A copper complex with 5 nuclei, in a field

An electron spin 1/2 has H = 200 Sᶻ + Σ A S·I (model values, MHz) with 1 × ⁶³Cu (I = 3/2, A = 40), 1 × ³¹P (I = 1/2, A = 30), 2 × ¹H (I = 1/2, A = 10) and 1 × ³⁵Cl (I = 3/2, A = −4). Bound the lowest energy E at M = Sᶻ + Σ Iᶻ = −3, 0 and 1.

Bounds are rounded outwards (lower ones down, upper ones up), and the pieces' minima and the coefficients in Hψ/ψ are rounded down. Gains and percentages come from the printed bounds.

A star of bonds has no sign problem, so by Perron–Frobenius each group's total spin K is maximal in the lowest state, K = (3/2, 1/2, 1, 3/2). Give each a piece A S·K + βSᶻ − μm, with m = Sᶻ + Kᶻ. These sum to H − μM if Σβ = 200 + 3μ, and then E ≥ μM + the sum of their minima. Their lower Breit–Rabi levels are −A/4 − μm − ½√(A²(K+½)² + 2Aβm + β²), or AK/2 ± β/2 − μm in the stretched states m = ±(K+½). With μ = 0, β = (109, 65, 26, 0) gives E ≥ −92.160 − 43.295 − 19.537 − 3.000 = −157.992 at every M.

Barta's bound is E ≥ min Hψ/ψ for any ψ > 0, with the off-diagonal elements made negative. View a group as 2K qubits with n up, and take ψ = Π zⁿ. To the diagonal energy, flip-flops add −Σ|A|z(2K − n)/2 with the electron up, and −Σ|A|n/(2z) with it down.

M = −3. The basis state Sᶻ = −1/2, Kᶻ = (1/2, −1/2, −1, −3/2) gives E ≤ −(200 + 40×1/2 − 30×1/2 − 10×1 + 4×3/2)/2 = −100.5. With μ = −19.6 the minima are:
  A = 40, β = 132.2, at m = −1: −10 − 19.6 − ½√(80² − 10576 + 132.2²) ≥ −87.265
  A = 30, β = 40, at m = 0: −7.5 − ½√(30² + 40²) ≥ −32.500
  A = 10, β = −6, at m = −3/2 (stretched): 5 + 3 − 29.4 ≥ −21.400
  A = −4, β = −25, at m = −2 (stretched): −3 + 12.5 − 39.2 ≥ −29.700
So E ≥ −87.265 − 32.500 − 21.400 − 29.700 + 58.8 = −112.065. With z = (2.57, 1.17, 0.22, 0.0672), Hψ/ψ is at least:
  electron up, Σn = 1: −113.854 + 71.4n₁ + 32.55n₂ + 6.1n₃ − 1.866n₄, least at (0, 0, 0, 1): −115.72
  electron down, Σn = 2: −60.5 − 27.783n₁ − 27.821n₂ − 27.728n₃ − 27.762n₄, least at (1, 1, 0, 0): −116.104
So E ≥ −116.104 by Barta. Diagonalizing 13 states certifies [−110.4550, −110.4549], with ⟨Kᶻ⟩ ≈ (0.27, −0.34, −0.99, −1.50).

M = 0. The basis state Sᶻ = −1/2, Kᶻ = (3/2, 1/2, 0, −3/2) gives E ≤ −(200 + 40×3/2 + 30×1/2 + 4×3/2)/2 = −140.5. With μ = −5 the minima are:
  A = 40, β = 100, at m = 1: −10 + 5 − ½√(80² + 8000 + 100²) ≥ −83.103
  A = 30, β = 61, at m = 0: −7.5 − ½√(30² + 61²) ≥ −41.489
  A = 10, β = 33, at m = −1/2: −2.5 − 2.5 − ½√(15² − 330 + 33²) ≥ −20.685
  A = −4, β = −9, at m = −2 (stretched): −3 + 4.5 − 10 ≥ −8.500
So E ≥ −83.103 − 41.489 − 20.685 − 8.500 = −153.777. With z = (2.85, 2.85, 2.85, 1), Hψ/ψ is at least:
  electron up, Σn = 4: −187.75 + 77n₁ + 57.75n₂ + 19.25n₃, least at (0, 0, 1, 3): −168.5
  electron down, Σn = 5: −60.5 − 27.018n₁ − 20.264n₂ − 6.755n₃, least at (3, 1, 1, 0): −168.573
So E ≥ −168.573 by Barta. Diagonalizing 38 states certifies [−146.1140, −146.1139], with ⟨Kᶻ⟩ ≈ (1.48, 0.49, 0.01, −1.50).

M = 1. The basis state Sᶻ = −1/2, Kᶻ = (3/2, 1/2, 1, −3/2) gives E ≤ −(200 + 40×3/2 + 30×1/2 + 10×1 + 4×3/2)/2 = −145.5. With μ = 0 the minima are:
  A = 40, β = 109, at m = 1: −10 − ½√(80² + 8720 + 109²) ≥ −92.160
  A = 30, β = 65, at m = 0: −7.5 − ½√(30² + 65²) ≥ −43.295
  A = 10, β = 26, at m = 1/2: −2.5 − ½√(15² + 260 + 26²) ≥ −19.537
  A = −4, β = 0, at m = −2 (stretched): −3 + 0 ≥ −3.000
So E ≥ −92.160 − 43.295 − 19.537 − 3.000 = −157.992. With z = (3.09, 3.31, 11.9, 1), Hψ/ψ is at least:
  electron up, Σn = 5: −299.55 + 81.8n₁ + 64.65n₂ + 64.5n₃, least at (0, 0, 2, 3): −170.55
  electron down, Σn = 6: −60.5 − 26.473n₁ − 19.532n₂ − 5.421n₃, least at (3, 1, 2, 0): −170.293
So E ≥ −170.55 by Barta. Diagonalizing 34 states certifies [−150.8284, −150.8283], with ⟨Kᶻ⟩ ≈ (1.48, 0.50, 1.00, −1.50).

Each bound's distance from the upper end of E's enclosure, relative to that end's gain below the basis state. The last two bounds optimize a log ψ that is quadratic in the n's:
M | gain | pieces | Barta | quadratic, lower | quadratic, upper
−3 | 9.9549 | 16% | 57% | −110.4550 (<0.01%) | −110.4549 (<0.01%)
0 | 5.6139 | 137% | 400% | −146.30 (3.3%) | −146.1137 (<0.01%)
1 | 5.3283 | 134% | 370% | −150.8284 (<0.01%) | −150.8283 (<0.01%)